A two-dimensional donor in a disc with a magnetic field and a Neumann wall: Temple and Lehmann bounds

In effective atomic units, H = ½(−i∇ + A)² − 1/r acts in the 2D continuum region r < 0.25, with ∂ψ/∂r = 0 at r = 0.25. The vector potential A_φ = 32r describes a uniform field B = 64. States go as e^(imφ). Enclose E, the second level with m = 0. Levels are counted within that sector.

Bounds, including intermediate ones, are rounded outwards (lower ones down, upper ones up). Gaps and percentages come from the printed numbers.

If E < ρ ≤ E₃, the third level, then (H − E)(H − ρ) ≥ 0. That gives Temple's E ≥ ⟨H⟩ − variance/(ρ − ⟨H⟩) whenever ⟨H⟩ < ρ. Here ½(m/r + A_φ)² = 512r². A polynomial with two nodes whose local energy Hψ/ψ is proved to exceed 386 shows that E₃ does too. Take ρ = 386.

Put r = 0.25x and write the radial function as f(x). On 0 < x < 1,
  Hf = [−8x f″ − 8f′ − (4 − 32x³)f]/x.
The measure is x dx, and f needs f′(1) = 0. In two dimensions ⟨H²⟩ diverges without the cusp f′(0) = −½f(0), so that is imposed too. The first three basis functions are
  f₁ = 4 − 2x + x²,  Hf₁ = −24 − 4x + 128x² − 64x³ + 32x⁴
  f₂ = 3x² − 2x³,  Hf₂ = −96 + 132x + 8x² + 96x⁴ − 64x⁵
  f₃ = 4x³ − 3x⁴,  Hf₃ = −288x + 368x² + 12x³ + 128x⁵ − 96x⁶
i, j | ⟨fᵢ, fⱼ⟩ | ⟨fᵢ, Hfⱼ⟩ | ⟨Hfᵢ, Hfⱼ⟩
1, 1 | 151/30 | 3484/105 | 37532/63
1, 2 | 227/210 | 514/45 | 2331436/3465
2, 2 | 2/7 | 992/105 | 97132/99
1, 3 | 773/840 | 3448/315 | 2792728/3465
2, 3 | 43/168 | 1637/165 | 51962408/45045
3, 3 | 7/30 | 4272/385 | 2061310/1287

The 2×2 secular equation ε² − 119.937ε + 678.741 ≈ 0 has roots 5.9548 and 113.99 (rounded up), so E ≤ 113.99. Lehmann's vector, which maximizes the Temple bound, is near
  f = 5f₁ − 24f₂ = 20 − 10x − 67x² + 48x³,
  Hf = 2184 − 3188x + 448x² − 320x³ − 2144x⁴ + 1536x⁵,
with ⟨H⟩ = 741304/6505 ≈ 113.959 and variance 525.0. Subtracting 525.0/272.0 ≈ 1.930 gives E ≥ 112.02.
The 3×3 secular equation ε³ − 513.749ε² + 47549.5ε − 265071 ≈ 0 has roots 5.9532, 112.70 and 395.10 (rounded up), so E ≤ 112.70. Lehmann's vector is near
  f = 4f₁ − 27f₂ + 9f₃ = 16 − 8x − 77x² + 90x³ − 27x⁴,
  Hf = 2496 − 6172x + 3608x² − 148x³ − 2464x⁴ + 2880x⁵ − 864x⁶,
with ⟨H⟩ = 8390840/74371 ≈ 112.8241 and variance 103.1. Subtracting 103.1/273.2 ≈ 0.3774 gives E ≥ 112.446.

More polynomials close the gap, which is given relative to Δ = E₃ − E ≈ 273:
functions | Ritz upper | Temple with Ritz's vector | Lehmann lower | gap/Δ | seconds
2 | 114.0 | 112.0 | 112.0 | 0.0073 | 0.004
3 | 112.70 | 112.42 | 112.46 | 8.8e-4 | 0.004
4 | 112.6054 | 112.5809 | 112.5992 | 2.3e-5 | 0.005
5 | 112.60142 | 112.60091 | 112.60116 | 9.5e-7 | 0.006
7 | 112.60135972 | 112.60135949 | 112.60135958 | 5.1e-10 | 0.01

At ρ = 386, raising the lower bound from 112.46 to 112.60135958 closes 59% of the 3-function gap.

Local-energy bounds on the lowest level at five values of m:
m | lower | upper
1 | 72.53 | 72.54
0 | 5.95 | 5.96
−1 | 8.53 | 8.54
−2 | 26.75 | 26.76
−3 | 62.93 | 62.94
So E lies above the lowest levels of m = 1, 0, −1, −2 and −3.